Entropy of a four-state model with exclusions up to second neighbours on the square lattice

Each site of the infinite square lattice is in one of the states a, b, c, d. Horizontal, vertical and diagonal neighbours may not form the pairs bc, bd, cd or dd, in either order. All allowed configurations have weight 1. Bound κ = lim Z^(1/N), where Z sums these weights on a rectangle of N sites with free boundaries. The entropy per site is ln κ.

Bounds are rounded outwards (lower ones down, upper ones up), and the gaps between them come from the printed numbers.

Let λₙ and μₙ be the growth factors of Z per row on an open strip and on a cylinder, with rows of n sites. Building Z column by column instead uses a matrix S that is symmetric, because the weights are mirror symmetric. Rayleigh's principle for S, with half of a strip as trial vector, gives κ^(n−m) ≥ λₙ/λₘ for odd m < n, and tr Sⁿ gives κⁿ ≤ μₙ for even n (Calkin–Wilf).

Each growth factor is the top eigenvalue of a transfer matrix T. Rows equivalent under spatial symmetry or exchanging b with c form one class, as do those joined by a slash, which continue alike. Entry (i, j) sums the weights of all rows of class j that can follow one of class i. Rows that are forbidden, or that nothing can follow, are left out.

Strip of 1, on a, b, d: T = [1 2 1; 1 1 0; 1 0 0] has the characteristic factor x² − 3x + 1, so λ₁ = (3 + √5)/2 ≈ 2.6180.
Strip of 2, on aa, ab/bb, ad: T = [1 6 2; 1 3 0; 1 0 0] has the characteristic factor x³ − 4x² − 5x + 6, so λ₂ ≈ 4.7831. Closing it changes nothing, so μ₂ = λ₂.
Strip of 3, on aaa, aab, aad, aba/abb/bab/bbb, ada/dad, bac, bad: T = [1 4 2 10 2 2 4; 1 3 1 5 0 1 1; 1 2 1 0 0 0 0; 1 2 0 5 0 0 0; 1 0 0 0 0 0 0; 1 2 0 0 0 1 0; 1 1 0 0 0 0 0] maps (48, 28, 12, 22, 5, 12, 8) to (470, 274, 116, 214, 48, 116, 76), so 76/8 ≤ λ₃ ≤ 470/48. Numerically, λ₃ ≈ 9.7483.
Cylinder of 3, on aaa, aab/abb/bbb, aad: T = [1 14 3; 1 7 0; 1 0 0] has the characteristic factor x³ − 8x² − 10x + 21, so μ₃ ≈ 8.8611.
Strip of 4, on aaaa, aaab, aaad, aaba/aabb, aada, abab/abba/abbb/baab/babb/bbbb, abac/bacc, abad/baad/bbad, adab, adad/daad, baac: T = [1 4 2 8 2 18 8 12 4 3 2; 1 3 1 6 1 9 4 3 1 0 1; 1 2 1 4 1 0 0 0 0 0 0; 1 3 1 4 0 9 2 3 0 0 1; 1 2 1 0 0 0 0 0 0 0 0; 1 2 0 4 0 9 0 0 0 0 0; 1 2 0 2 0 0 2 0 0 0 1; 1 1 0 2 0 0 0 0 0 0 0; 1 1 0 0 0 0 0 0 0 0 0; 1 0 0 0 0 0 0 0 0 0 0; 1 2 0 4 0 0 4 0 0 0 1] maps (98, 57, 23, 49, 12, 39, 19, 13, 8, 5, 26) to (1897, 1098, 443, 942, 235, 759, 374, 253, 155, 98, 510), so 942/49 ≤ λ₄ ≤ 374/19. Numerically, λ₄ ≈ 19.365.
Cylinder of 4, on aaaa, aaab, aaad, aabb/abab/abbb/bbbb, abac, abad, adad: T = [1 8 4 22 4 8 2; 1 5 1 11 1 1 0; 1 2 1 0 0 0 0; 1 4 0 11 0 0 0; 1 2 0 0 1 0 0; 1 1 0 0 0 0 0; 1 0 0 0 0 0 0] maps (298, 157, 37, 142, 37, 26, 17) to (5216, 2745, 649, 2488, 649, 455, 298), so 2745/157 ≤ μ₄ ≤ 649/37. Numerically, μ₄ ≈ 17.509.

Each eigenvalue lies between a Rayleigh quotient and the largest ratio (Tv)ᵢ/vᵢ of a positive vector (Collatz–Wielandt), and what follows uses those enclosures unrounded, or the exact values. The table takes the best m, and gives the least gap so far in ln κ over the entropy, Δ ≈ 0.70 per site. The time at n = 5 includes finding μ₅.
n | m | κ ≥ | κ ≤ | gap/Δ | time
2 | 1 | 1.8269 | 2.1871 | 26% | <0.01 s
3 | 1 | 1.9296 | – | 18% | <0.01 s
4 | 3 | 1.9865 | 2.0456 | 4.2% | <0.01 s
5 | 3 | 1.9963 | – | 3.5% | 0.01 s
6 | 5 | 2.0039 | 2.0262 | 1.6% | 0.04 s
7 | 5 | 2.0052 | – | 1.5% | 0.04 s
8 | 7 | 2.0072 | 2.0199 | 0.90% | 1 s
9 | 7 | 2.0076 | – | 0.87% | 1 s

Parity matters here: λ₃/λ₂ = 2.038 exceeds κ. The trial vector may also weight the states a, b, c, d along each side of the strip: (4, 4, 1, 1) lifts √(λ₃/λ₁) from 1.9296 to 2.0092, and (2, 2, 1, 0) lifts √(λ₅/λ₃) from 1.9963 to 2.0123.

Altogether 2.0123 ≤ κ ≤ 2.0199, so 0.6992 ≤ ln κ ≤ 0.7031. With activities exp(∓0.2) for state a, μ₈ gives κ ≤ 1.8262 and κ ≤ 2.2667. By convexity, with κ ≥ 2.0123, its share ρ of the sites obeys 0.48 ≤ ρ ≤ 0.60.